Free energy of the hard-core lattice gas on the ruby lattice with two types of bond

The infinite ruby lattice has sites A to F in each cell (x,y). With a bare letter meaning cell 0, the bonds of type 1 are the translates of A–B, A–C, A–D(−1,0), A–E(0,−1), B–C, B–D, B–F(0,−1), C–E and C–F(−1,0); those of type 2 are the translates of D–E, D–F and E–F. Each site holds n = 0 or 1 particles. The Boltzmann weight has a factor (1 − nᵢnⱼ) for each bond of type 1, (4/3)^(nᵢnⱼ) for each bond of type 2 and (1/2)^nᵢ for each site. Z sums these weights on a box of N sites with free boundaries. Bound p = lim (ln Z)/N, which is −βf per site.

Bounds are rounded outwards (lower ones down, upper ones up). Gaps and percentages come from the printed numbers.

Give the states 0, 1 independent probabilities (1, 0) on A, B and C; (3/5, 2/5) on D, E and F, which breaks no exclusion. By Gibbs–Bogoliubov, p is at least any state's entropy plus its mean log weight, here 0.3365 + (2/25) ln(4/3) + (1/5) ln(1/2), so p ≥ 0.2208.

Order the sites by y, then x, then letter, and write the weight as a product of one factor W per site, which depends on that site and on a few earlier ones, its shield. Summing over the last site turns its W into a number R(shield), and so on backwards, so each site multiplies Z by between min R and max R. Moving a positive factor from some sites in one W to their translates in another leaves p unchanged, and can make R more even. Each site is numbered 0, and its shield 1, 2, … is the first k of its list, but always includes those before the semicolon, with which it interacts.
A: D(−1,0), E(0,−1); F(−1,0), F(0,−1), E(1,−1), F(1,−1), E(2,−1), E(−1,0), F(2,−1)
B: A, F(0,−1); F(−1,0), E(1,−1), F(1,−1), E(2,−1), F(2,−1), E(−1,0), E(3,−1)
C: B, A, F(−1,0); E(1,−1), F(1,−1), E(−1,0), E(2,−1), F(2,−1), F(−2,0)
D: B; E(1,−1), C, F(1,−1), E(2,−1), F(−1,0), F(2,−1), E(−1,0), E(3,−1)
E: D, C; F(−1,0), F(1,−1), E(1,−1), E(−1,0), E(2,−1), F(−2,0), F(2,−1)
F: E, D; F(1,−1), E(1,−1), E(2,−1), F(−1,0), F(2,−1), E(−1,0), E(3,−1)
States that break an exclusion within the shield cannot occur, and are left out.

With nothing moved, only the sites that interact with site 0 matter.
A: W = (1 − n₀n₁)(1 − n₀n₂) · (1/2)^n₀, so R(00) = 1 + 1/2 = 3/2, R(01) = R(10) = R(11) = 1.
B: W = (1 − n₀n₁)(1 − n₀n₂) · (1/2)^n₀, so R(00) = 1 + 1/2 = 3/2, R(01) = R(10) = R(11) = 1.
C: With the exclusion already obeyed on 1–2, W = (1 − n₀n₁)(1 − n₀n₂)(1 − n₀n₃) · (1/2)^n₀, so R(000) = 1 + 1/2 = 3/2, and otherwise R = 1.
D: W = (1 − n₀n₁) · (1/2)^n₀, so R(0) = 1 + 1/2 = 3/2, R(1) = 1.
E: W = (1 − n₀n₂) · (4/3)^(n₀n₁) · (1/2)^n₀, so R(00) = 1 + 1/2 = 3/2, R(01) = R(11) = 1, R(10) = 1 + 2/3 = 5/3.
F: W = (4/3)^(n₀n₁ + n₀n₂) · (1/2)^n₀, so R(00) = 1 + 1/2 = 3/2, R(01) = R(10) = 1 + 2/3 = 5/3, R(11) = 1 + 8/9 = 17/9.
Hence 1 × 1 × 1 × 1 × 1 × 3/2 ≤ e^(6p) ≤ 3/2 × 3/2 × 3/2 × 3/2 × 5/3 × 17/9, and 0.067 ≤ p ≤ 0.462.

At k = 1, move factors from 1 of A to 0 of D; 2 of A to 0 of E; 1 of B to 0 of A; 2 of B to 0 of F; 2 of C to 0 of A; 1 of C to 0 of B; 3 of C to 0 of F; 1 of D to 0 of B; 2 of E to 0 of C and 2 of F to 0 of D.
A: W = (1 − n₀n₁)(1 − n₀n₂) · (1/2)^n₀ · (7/6)^(n₁ + n₂) · (7/8)^(2n₀), so R(00) = 1 + 49/128 = 177/128, R(01) = R(10) = 7/6, R(11) = 49/36.
B: W = (1 − n₀n₁)(1 − n₀n₂) · (1/2)^n₀ · (8/7)^(−n₀ + n₁ + n₂) · (11/16)^n₀, so R(00) = 1 + 77/256 = 333/256, R(01) = R(10) = 8/7, R(11) = 64/49.
C: With the exclusion already obeyed on 1–2, W = (1 − n₀n₁)(1 − n₀n₂)(1 − n₀n₃) · (1/2)^n₀ · (8/7)^(n₁ + n₂ + n₃) · (7/11)^n₀, so R(000) = 1 + 7/22 = 29/22, R(001) = R(010) = R(100) = 8/7, R(011) = R(101) = 64/49.
D: W = (1 − n₀n₁) · (1/2)^n₀ · (6/7)^n₀ · (16/11)^n₁ · (10/9)^n₀, so R(0) = 1 + 10/21 = 31/21, R(1) = 16/11.
E: W = (1 − n₀n₂) · (4/3)^(n₀n₁) · (1/2)^n₀ · (6/7)^n₀ · (11/7)^n₂, so R(00) = 1 + 3/7 = 10/7, R(01) = R(10) = R(11) = 11/7.
F: W = (4/3)^(n₀n₁ + n₀n₂) · (1/2)^n₀ · (7/8)^(2n₀) · (9/10)^n₂, so R(00) = 1 + 49/128 = 177/128, R(01) = 9/10 + 147/320 = 87/64, R(10) = 1 + 49/96 = 145/96, R(11) = 9/10 + 49/80 = 121/80.
Hence 7/6 × 8/7 × 8/7 × 16/11 × 10/7 × 87/64 ≤ e^(6p) ≤ 177/128 × 64/49 × 29/22 × 31/21 × 11/7 × 121/80, and 0.243 ≤ p ≤ 0.354.

Next, arbitrary moved factors are optimized for each side separately, the lower one by a local search. The upper bound is then the Markov entropy decomposition, which replaces the entropy per site by that of a site given its shield. Gaps are relative to Δ ≈ 0.303, the midpoint of the best bounds.
k | shield states | p ≥ | p ≤ | gap/Δ | time
1 | 24 | 0.292 | 0.329 | 12% | 0.1 s
2 | 26 | 0.295 | 0.319 | 7.9% | 0.2 s
3 | 42 | 0.298 | 0.309 | 3.6% | 0.2 s
4 | 84 | 0.3025 | 0.3036 | 0.36% | 0.2 s
5 | 168 | 0.30267 | 0.30302 | 0.12% | 0.3 s
6 | 328 | 0.302846 | 0.302917 | 0.023% | 0.4 s
7 | 656 | 0.302860 | 0.302907 | 0.016% | 1 s
8 | 1,312 | 0.3028809 | 0.3028877 | 0.0022% | 4 s
9 | 2,624 | 0.3028819 | 0.3028858 | 0.0013% | 21 s

The Bethe approximation, 0.30381, lies 0.31% of Δ above the best upper bound. At k = 6, the upper bound is 0.462 with nothing moved, 0.3289 with one-site factors, 0.30434 with pairs, 0.303006 with triples, 0.302918 with four-site factors and 0.302917 with all.

The local distribution that attains the k = 9 upper bound has, uncertified, ⟨nᵢnⱼ⟩ = 0.089 on type 2 and ⟨nᵢ⟩ = 0.208, against 0.160 and 0.200 in the product state. With the weight (1/2)^(nᵢ) changed to w^(nᵢ), w = 100/201 gives p ≤ 0.3018514 and w = 201/400 gives p ≤ 0.3039228. As p is convex in ln w, with slope ⟨nᵢ⟩, chords to p ≥ 0.3028819 prove 0.2066 ≤ ⟨nᵢ⟩ ≤ 0.2088, averaged over sites.